Certifying the spin gap of benzocyclobutadiene in the Hubbard model

The molecule is C₈H₆, with the SMILES C1=Cc2ccccc21. Its eight carbons, numbered in that order, have one π orbital each, and the nine bonds are 1–2–…–8, 1–8 and 3–8. The Hamiltonian is H = −t Σ hᵢⱼ + U Σ nᵢ↑nᵢ↓, where hᵢⱼ = Σσ (c†ᵢσ cⱼσ + h.c.) hops along a bond. Here t = 1 and U = 1, so energies are in units of t.

For eight π electrons in this finite lattice model, E(S) is the lowest energy with total spin S. Which spin lies lowest, and by how much?

Bounds are rounded outwards (lower ones down, upper ones up). Gaps and percentages come from the rounded numbers.

The Hückel levels are ±2.356, ±1.477, ±1.095 and ±0.262, so eight free electrons close a shell below a gap of 0.524. Atom by atom, the frontier orbitals are (0.48, 0.48, −0.36, −0.22, 0.30, 0.30, −0.22, −0.36) at −0.262 and (0.48, −0.48, −0.36, 0.22, 0.30, −0.30, −0.22, 0.36) at 0.262. Atoms 1, 3, 5 and 7 form one sublattice, against four in the other, so Lieb's theorem gives S = 0, but not the size of the gap. The table has the first four of the five possible spins.

S | multiplets | free electrons | E(S) ≤ (numerical eigenvector)
0 | 1,764 | −10.38 | −8.550
1 | 2,352 | −9.86 | −8.141
2 | 720 | −7.67 | −6.303
3 | 63 | −4.71 | −3.912

The trial states suggest Δ = E(1) − E(0) ≈ 0.409, but a positive lower bound on Δ needs a lower bound on E(1) above −8.550. We minimize ⟨H⟩ over moments for which ⟨A†B⟩ is a positive semidefinite matrix, and verify the dual solution in interval arithmetic. The sector enters as ⟨A†Z⟩ = 0 for Z = Σnᵢ − 8 and the total Sᶻ − S and S⁺, which annihilate a multiplet's top state. Moments are averaged over particle–hole conjugation and the symmetry (1↔2, 3↔8, 4↔7, 5↔6). Rung 0 draws A and B from 1, cᵢσ, nᵢ, nᵢ↑nᵢ↓, cᵢ↑cᵢ↓ and the spins Sᵢ, and each later rung adds a family, all together with adjoints, spin-rotated images and i ↔ j.

rung | added | moments | seconds | E(0) ≥ | E(1) ≥ | Δ ≥ | Δ ≤
0 | – | 78 and 132 | 0.1 | −10.382 | −9.857 | −1.307 | 2.241
1 | nᵢ↓cᵢ↑ on the 8 atoms | 100 and 176 | 0.1 | −8.707 | −8.247 | 0.303 | 0.566
2 | Sᶻᵢcⱼ↑ + S⁻ᵢcⱼ↓ on the 9 bonds | 187 and 365 | 0.3 | −8.619 | −8.198 | 0.352 | 0.478
3 | Sᶻᵢcₖ↑ + S⁻ᵢcₖ↓ on the 10 pairs i, k two bonds apart | 360 and 727 | 1.2 | −8.590 | −8.182 | 0.368 | 0.449
4 | c†c and cc on all 28 pairs (the D, Q and G conditions) | 592 and 1341 | 5.9 | −8.563 | −8.156 | 0.394 | 0.422
5 | c†ⱼ↓cᵢ↑cᵢ↓ on the 9 bonds | 750 and 1682 | 8.6 | −8.561 | −8.153 | 0.397 | 0.420
6 | nᵢcⱼ↑ on the 9 bonds | 956 and 2116 | 16 | −8.557 | −8.150 | 0.400 | 0.416

Rung 1 is the first to prove Δ > 0, and the last bracket is 3.9% as wide as the expected gap. For the other spins, rung 0 without the condition on S⁺ gives E(S) ≥ −7.666 for all S ≥ 2. So the ground state is a singlet, and these bounds put every other spin at least 0.400 higher. Here the sectors are small enough for verified Cholesky factorizations of H − E. With the numerical eigenvectors they give −8.5501 ≤ E(0) ≤ −8.5500 and −8.1415 ≤ E(1) ≤ −8.1414, so 0.4085 ≤ Δ ≤ 0.4087. The differences of each rung's two lower bounds, 0.460, 0.421, 0.408, 0.407, 0.408 and 0.407 from rung 1 on, are only estimates. At rung 6, a rotation-invariant mixture with only ⟨S²⟩ ≥ 2 has 956 moments and gives E(1) ≥ −8.188, a loss of 0.038. Keeping Sᶻ = 1 but dropping the condition on S⁺ gives −8.150, with no loss at these digits.

Some uncertified moments at rung 6, beside the symmetry-averaged trial states', are:

moment | S = 0, optimum | S = 0, trial | S = 1, optimum | S = 1, trial
⟨Sᶻ₁⟩ | 0.000 | 0.000 | 0.256 | 0.257
⟨Sᶻ₃⟩ | 0.000 | 0.000 | 0.123 | 0.124
⟨Sᶻ₄⟩ | 0.000 | 0.000 | 0.037 | 0.037
⟨Sᶻ₅⟩ | 0.000 | 0.000 | 0.084 | 0.083
⟨h₁₂⟩ | 1.703 | 1.711 | 0.801 | 0.799
⟨h₁₈⟩ | 0.457 | 0.452 | 1.075 | 1.076
⟨h₃₄⟩ | 1.423 | 1.428 | 1.123 | 1.123
⟨h₃₈⟩ | 1.067 | 1.069 | 0.660 | 0.662
⟨h₄₅⟩ | 1.121 | 1.120 | 1.381 | 1.386
⟨h₅₆⟩ | 1.429 | 1.434 | 1.101 | 1.101
electrons per orbital at −1.095 | 1.982 | 1.984 | 1.980 | 1.982
electrons per orbital at −0.262 | 1.925 | 1.933 | 1.006 | 1.005
electrons per orbital at 0.262 | 0.075 | 0.067 | 0.994 | 0.995
electrons per orbital at 1.095 | 0.018 | 0.016 | 0.020 | 0.018

For other values of U the first rungs give these lower bounds on Δ.

U | E(0) ≤ | E(1) ≤ | difference | rung 1 | rung 2 | rung 3 | rung 4 | rung 5 | rung 6
2 | −7.047 | −6.682 | 0.365 | 0.035 | 0.207 | 0.245 | 0.305 | 0.313 | 0.323
4 | −4.920 | −4.567 | 0.353 | −0.341 | 0.026 | 0.114 | 0.173 | 0.191 | 0.205
8 | −2.868 | −2.605 | 0.263 | −0.448 | −0.062 | 0.063 | 0.076 | 0.088 | 0.101
16 | −1.515 | −1.368 | 0.147 | −0.269 | −0.050 | 0.049 | 0.054 | 0.057 | 0.061